Ising star of five spins with a staggered mode

With Pauli matrices X, Y, Z, and no cut-off on the quanta, whose energy is the unit,
H = h + a†a + gV(a + a†), g = 0.2,
h = 0.5(X₁ + X₂ + X₃ + X₄ + X₅) − 0.25(Z₁Z₂ + Z₁Z₃ + Z₁Z₄ + Z₁Z₅),
V = Z₁ − Z₂ − Z₃ − Z₄ − Z₅.
Enclose the lowest energy E.

Bounds are rounded outwards (lower ones down, upper ones up). Gaps come from the printed numbers.

h has the lowest level −2.6286. With |A|² = A†A, dropping |a + gV|² leaves h − 0.04V² ≥ −2.810, where
V² = 5 − 2(Z₁Z₂ + Z₁Z₃ + Z₁Z₄ + Z₁Z₅ − Z₂Z₃ − Z₂Z₄ − Z₂Z₅ − Z₃Z₄ − Z₃Z₅ − Z₄Z₅).
The bound ignores the commutators
C = [h, V] = −i(Y₁ − Y₂ − Y₃ − Y₄ − Y₅),
D = [V, C] = −2(X₁ + X₂ + X₃ + X₄ + X₅),
C†C = 5 − 2(Y₁Y₂ + Y₁Y₃ + Y₁Y₄ + Y₁Y₅ − Y₂Y₃ − Y₂Y₄ − Y₂Y₅ − Y₃Y₄ − Y₃Y₅ − Y₄Y₅).

Eigenstates have ⟨[H, Va]⟩ = ⟨(C − V)a − gV²⟩ = 0. Adding cg times this and its adjoint turns the square into |a + g(1 − c)V − gcC|², and leaves h − g²[(1 + c²)V² − c(1 − c)D + c²C†C]. Its lowest level, a lower bound on E for any c, is at least −2.772 at c = 0.15, −2.767 at 0.2, −2.766 at 0.25, −2.769 at 0.3 and −2.786 at 0.4 (near the best of eleven values tried, 8 ms in all). For c = 0.25 the operator is
h − 0.0425V² + 0.0075D − 0.0025C†C = −0.225 + 0.485(X₁ + X₂ + X₃ + X₄ + X₅) + 0.005(Y₁Y₂ + Y₁Y₃ + Y₁Y₄ + Y₁Y₅ − Y₂Y₃ − Y₂Y₄ − Y₂Y₅ − Y₃Y₄ − Y₃Y₅ − Y₄Y₅) − 0.165(Z₁Z₂ + Z₁Z₃ + Z₁Z₄ + Z₁Z₅) − 0.085(Z₂Z₃ + Z₂Z₄ + Z₂Z₅ + Z₃Z₄ + Z₃Z₅ + Z₄Z₅).

The adiabatic bound works with the coordinate q = (a + a†)/2 instead. The zero-point energy of an oscillator of frequency κ gives a†a ≥ (1 − κ²)q² − (1 − κ)/2, and what is left can be minimized at each q. The lowest level of h + 0.4qV is concave in q, so it lies above its chords, and its slope is at most 2 in size. At q = 0, ±0.2, …, ±1.2 it is at least −2.629, −2.657, −2.735, −2.853, −3.003, −3.176, −3.37. With κ = 0.6 the worst piece is −2.579 − 0.39q + 0.64q² − 0.2, at q ≈ 0.305, so E ≥ −2.839. A finer and wider grid gives −2.821 at κ = 0.65, and a coherent state at q = 0 gives E ≤ −2.628.

Ritz gives −2.708 with 1 quantum, −2.7196 with 2 and −2.721351 with 4. From below, E ≥ x if every 32×32 pivot Fₙ = h + n − x − (n + 1)g²VFₙ₊₁⁻¹V is positive, where a completed square shows Fₙ ≥ n/2 for large n. With that and Ritz at 16 quanta, E is in [−2.7213704, −2.7213703] (40 ms). Relative to the shift from h's level (≈ 0.0928) the gaps are 96% (square), 48% (commutator) and 107% (adiabatic).

uncertified means | h | V² | D | C†C
lowest level at c = 0 | −2.61 | 5.09 | 9.39 | 5.22
at c = 0.25 | −2.60 | 5.12 | 9.33 | 5.22
Ritz state, with ⟨a†a⟩ ≈ 0.068 | −2.57 | 4.86 | 9.15 | 6.13

As g varies, with the lower bounds on the left:
g | square | commutator (c) | adiabatic (κ) | E | coherent state
0.05 | −2.639 | −2.636 (0.25) | −2.644 (0.98) | [−2.634, −2.633] | −2.628
0.1 | −2.671 | −2.659 (0.25) | −2.677 (0.92) | [−2.650, −2.649] | −2.628
0.15 | −2.726 | −2.701 (0.25) | −2.733 (0.8) | [−2.677, −2.676] | −2.628
0.2 | −2.810 | −2.766 (0.25) | −2.821 (0.65) | [−2.722, −2.721] | −2.628
0.3 | −3.117 | −3.029 (0.2) | −3.140 (0.3) | [−2.909, −2.908] | −2.732
0.4 | −3.891 | −3.823 (0.1) | −4.053 (0.1) | [−3.651, −3.650] | −3.569